Temple's bound with a proved gap for a 12-site piece of the triangular lattice in the Hubbard model

The sites, with one orbital each, lie on a triangular grid:

   1   2   3
 4   5   6   7   8
       9  10
    11  12

The 21 nearest-neighbour bonds are 1–2–3, 4–5–6–7–8, 9–10, 11–12, 1–4, 1–5, 2–5, 2–6, 3–6, 3–7, 5–9, 6–9, 6–10, 7–10, 9–11, 9–12 and 10–12. The Hamiltonian is H = −t Σ hᵢⱼ + U Σ nᵢ↑nᵢ↓, where hᵢⱼ = Σσ (c†ᵢσ cⱼσ + h.c.) hops along a bond. Here t = −1 and U = 0.5, so energies are in units of |t|.

With six electrons and total spin 0, this finite lattice model has 15,730 multiplets, with energies E₀ ≤ E₁ ≤ …. We bound E₀ from both sides, using only products of the Hamiltonian with vectors.

Bounds are rounded outwards: lower ones (including Temple's ρ) down, and upper ones (the mean energies) up. Differences and percentages come from the printed numbers.

Temple's inequality says that a state with mean energy m and variance σ² gives E₀ ≥ m − σ²/(ρ − m), provided that m < ρ ≤ E₁. It follows from ⟨(H − E₀)(H − ρ)⟩ ≥ 0. A Ritz value for E₁ is an upper bound, so it can't serve as ρ. But the repulsion is positive, so no level Eⱼ falls as U grows, and at U = 0 all are known. The one-electron levels are −2.2665, −1.9521, −1.6602, −1.5190, −1.1217, −0.4872, −0.2114, 0.1945, 0.6398, 1.9281, 2.3776 and 4.0781. Listing their occupations from the lowest up, the free singlets begin:

level | occupations | energy
E₀ | 222 | −11.7576
E₁ | 2211 | −11.6164
E₂ | 2202 | −11.4752
E₃ | 2121 | −11.3245
E₄ | 22101 | −11.2191
E₅ | 2112 | −11.1833
E₆ | 22011 | −11.0779

The free E₁ gives ρ = −11.617, but at U = 0.5 the best trial state has m = −11.299431, which is above it. So start from E₆ ≥ −11.078 and raise U in steps, with the start and the steps planned from the numerical low spectrum up to the final U. Eⱼ ≥ x means that at most j levels lie below x, so finding i of them in a window under x leaves at most j − i below the window, there and at all larger U. Residuals verify each value to 10⁻⁴ (0.2 s in all, without the planning).

U | known | eigenvalues found below that | conclusion
0.1 | E₆ ≥ −11.078 | −11.0987, −11.1303 | E₄ ≥ −11.131
0.2 | E₄ ≥ −11.131 | −11.1472 | E₃ ≥ −11.148
0.3 | E₃ ≥ −11.148 | −11.1924 | E₂ ≥ −11.193
0.5 | E₂ ≥ −11.193 | −11.1991 | E₁ ≥ −11.200

So ρ = −11.200 is valid at U = 0.5, whereas such a chain from E₃ or E₄ is estimated to end near −11.36 or −11.32. The trial states are Lanczos vectors grown from the free ground singlet, which has Σ⟨nᵢ↑nᵢ↓⟩ = 0.011 + 0.062 + 0.019 + 2×0.014 + 0.241 + 0.226 + 0.165 + 0.083 + 0.112 + 0.003 + 0.050 = 1.000, and so m ≈ −11.7576 + 0.5×1.000. The tridiagonal matrix begins with −11.26, −5.54, −4.14, −3.86, −1.50 on its diagonal and 0.37, 3.19, 3.59, 3.94 beside it. Lehmann's bound is Temple's for the vector of the same Krylov space that makes it highest. Widths are shares of the 0.0417 that m gains in all.

Lanczos steps | m ≥ E₀ | σ² | ρ − m | Temple | width | Lehmann | width
0 | −11.2577 | 0.138 | 0.0577 | −13.65 | 5737% | −13.65 | 5737%
1 | −11.2817 | 0.0423 | 0.0817 | −11.80 | 1243% | −11.69 | 979%
2 | −11.289 | 0.0187 | 0.089 | −11.50 | 506% | −11.43 | 338%
3 | −11.2933 | 0.0114 | 0.0933 | −11.42 | 304% | −11.356 | 150%
4 | −11.295 | 0.00939 | 0.095 | −11.394 | 237% | −11.333 | 91%
6 | −11.297 | 0.00453 | 0.097 | −11.344 | 113% | −11.312 | 36%
8 | −11.2979 | 0.00258 | 0.0979 | −11.325 | 65% | −11.3050 | 17%
10 | −11.2985 | 0.00151 | 0.0985 | −11.314 | 37% | −11.3021 | 8.6%
12 | −11.29884 | 0.000859 | 0.09884 | −11.3076 | 21% | −11.3008 | 4.7%
15 | −11.29906 | 0.000359 | 0.09906 | −11.3027 | 8.7% | −11.29979 | 1.8%
20 | −11.29926 | 0.000253 | 0.09926 | −11.3019 | 6.3% | −11.29948 | 0.53%
25 | −11.299403 | 0.0000743 | 0.099403 | −11.30016 | 1.8% | −11.299449 | 0.11%
30 | −11.299431 | 0.000017 | 0.099431 | −11.29961 | 0.43% | −11.299442 | 0.026%

Taking E₀ ≈ −11.299431, after three steps the upper bound is off by 0.0061 and Temple's by 0.12. The inequality allows the admixed states to sit at ρ, 0.0994 above E₀, while their typical excitation energy σ²/(m − E₀) is 0.0114/0.0061 ≈ 1.9. Temple's last bound is −11.29961, and Lehmann's best gives −11.299442 ≤ E₀ ≤ −11.299431. This singlet is nondegenerate, with the next at least 0.099431 higher.